Bounds on the magnetization curve of the spin-1 Heisenberg antiferromagnet on a bond-depleted face-centred cubic lattice, J = (1, 1/3)

Spins 1 sit on an infinite face-centred cubic lattice with 1/2 of its bonds removed. Its 3D cell has two sites (A, B), and B(1,−1,0) is B shifted by (1,−1,0) cells. Each cell's six bonds form two symmetry classes:
class 1, J₁ = 1: A–B, A–B(1,−1,0), A–B(1,0,−1), A–B(0,−1,−1) (making separate nets)
class 2, J₂ = 1/3: A–A(1,0,0), A–A(0,1,0) (making sheets)
H = Σ J Sᵢ·Sⱼ − h Σ Sᶻᵢ counts each bond once, with ħ = 1. Bound the ground-state energy per site e at every h ≥ 0, and the field h* at which all spins become polarized.

Decimal bounds and ranges are rounded outwards (lower ends down, upper ends up). Gaps and the trial energy's size come from the rounded bounds.

Let c₁, c₂ be the mean of ⟨S·S⟩ over each class, and m that of ⟨Sᶻ⟩, which by site letter is m = (1/2)m(A) + (1/2)m(B). Then e = 2c₁ + (1/3)c₂ − hm. A piece with total spin T has Tᶻ ≤ T, so any rising line under its levels, plotted against T, is an operator inequality in Tᶻ. Averaged over the piece's symmetry copies, it holds for these means in any state. S₁, S₂, … are a piece's spins as listed, and a sum of spins shares its letter with its quantum number.

The bond A–B has levels −2, −1, 1 at T = 0, 1, 2, so c₁ ≥ max[−2, m(A) + m(B) − 2, 2m(A) + 2m(B) − 3].
The bond A–A(1,0,0) likewise gives c₂ ≥ max[−2, 2m(A) − 2, 4m(A) − 3].
(a) On the four-arm star {A, B, B(1,−1,0), B(1,0,−1), B(0,−1,−1)}, K = S₂+S₃+S₄+S₅ and T = S₁+K give S₁·K = (1/2)T(T+1) − (1/2)K(K+1) − 1. Its lowest level for each T is −2, −3, −4, −5, −1, 4 at T = 0, 1, 2, 3, 4, 5, and Tᶻ averages to m(A) + 4m(B). So
  4c₁ ≥ max[−5, 4m(A) + 16m(B) − 17, 5m(A) + 20m(B) − 21].
(b) On the eight-arm star {A, B, A(1,0,0), A(−1,0,0), A(0,1,0), A(0,−1,0), B(1,−1,0), B(1,0,−1), B(0,−1,−1)}, K = S₂+…+S₉ and T = S₁+K give S₁·K = (1/2)T(T+1) − (1/2)K(K+1) − 1. Its lowest level for each T is −2, −3, −4, −5, −6, −7, −8, −9, −1, 8 at T = 0, 1, 2, 3, 4, 5, 6, 7, 8, 9, and Tᶻ averages to 5m(A) + 4m(B). So
  4c₁ + 4c₂ ≥ max[−9, 40m(A) + 32m(B) − 65, 45m(A) + 36m(B) − 73].
(c) On the square {A, B(1,0,0), A(1,0,0), A(0,1,0)} (opposite corners first), K = S₁+S₂, L = S₃+S₄ and T = K+L give K·L = (1/2)T(T+1) − (1/2)L(L+1) − (1/2)K(K+1). Its lowest level for each T is −6, −5, −3, 0, 4 at T = 0, 1, 2, 3, 4, and Tᶻ averages to 3m(A) + m(B). So
  2c₁ + 2c₂ ≥ max[−6, 3m(A) + m(B) − 6, 6m(A) + 2m(B) − 7, 9m(A) + 3m(B) − 9, 12m(A) + 4m(B) − 12].

Minimizing e under these, with c₁ ≤ 1, c₂ ≤ 1, |m(A)| ≤ 1 and |m(B)| ≤ 1, gives a broken line:
h | optimal c₁, c₂ | optimal m(A), m(B) | e ≥
0 to 10/3 | −5/4, −1 | 0, 3/4 | −17/6 − (3/8)h
10/3 to 16/3 | −13/12, −7/6 | 1/6, 3/4 | −23/9 − (11/24)h
16/3 to 74/9 | −1, −1 | 1/4, 3/4 | −7/3 − (1/2)h
74/9 to 9 | −4/7, −13/14 | 11/28, 23/28 | −61/42 − (17/28)h
9 to 139/15 | −1/4, −11/16 | 1/2, 7/8 | −35/48 − (11/16)h
139/15 to 152/15 | 3/13, −3/13 | 9/13, 12/13 | 5/13 − (21/26)h
above 152/15 | 1, 1 | 1, 1 | 7/3 − h
As e is concave in h, and its slope is at least −1, only the corners need proof, each by a positive combination of the inequalities. For example:
  h = 0: e = (5/3)c₁ + (1/3)(c₁ + c₂) ≥ −25/12 − 3/4 = −17/6
  h = 74/9: e = (13/9)(c₁ − 2m(A) − 2m(B)) + (2/9)(c₁ − m(A) − 4m(B)) + (1/3)(c₁ + c₂ − 3m(A) − m(B)) ≥ −13/3 − 17/18 − 7/6 = −58/9
  h = 152/15: e = (74/45)(c₁ − 2m(A) − 2m(B)) + (1/3)(c₂ − 4m(A)) + (4/45)(4c₁ − 5m(A) − 20m(B)) ≥ −74/15 − 1 − 28/15 = −39/5

Trial states give upper bounds. In the cone state the spins have azimuth 0° at A, 180° at B, advancing by 180°, 180° and 180° per cell along the axes, and one polar angle θ. So e ≤ −(7/3) sin²θ + (7/3) cos²θ − h cos θ, which is least at cos θ = (3/28)h, up to 1.
State 1 has all spins up: c₁ = 1, c₂ = 1 and m = 1, so e ≤ 7/3 − h.

The pieces are added one at a time below. Gaps are relative to 2.333, the size of the trial energy at h = 0. The last column is what the inequalities allow once e is at most the trial energy, before that is rounded.
h | e ≥ from bonds | with (a) | with (b) | with (c) | e ≤ | gap | m over its saturated value
0 | −4.667 | −3.167 | −2.834 | −2.834 | −2.333 (cone) | 21% | ≤ 0.50
2 | −4.667 | −3.917 | −3.584 | −3.584 | −2.547 (cone) | 44% | ≤ 0.63
4 | −4.667 | −4.667 | −4.417 | −4.389 | −3.190 (cone) | 51% | 0.08 to 0.75
6 | −5.667 | −5.500 | −5.417 | −5.334 | −4.261 (cone) | 46% | 0.23 to 0.86
8 | −6.667 | −6.500 | −6.467 | −6.334 | −5.761 (cone) | 25% | 0.36 to 0.96
10 | −7.834 | −7.709 | −7.709 | −7.693 | −7.666 (state 1) | 1.2% | 0.77 to 1.00

Above h = 152/15 the lower bound equals the polarized state's energy, so h* ≤ 152/15. The cone is lower than that state up to h = 28/3. Small tilts εu, with u = 4, −3 on A, B and reversed with each step along the first, second or third axis, do better. As Σ(uᵢ − uⱼ)² is 196 and 128 by class, they change a cell's energy by ε²/2 times hΣSᵢuᵢ² − ΣJSᵢSⱼ(uᵢ − uⱼ)² = 25h − 716/3, which is negative for h < 716/75. So 9.546 ≤ h* ≤ 10.134.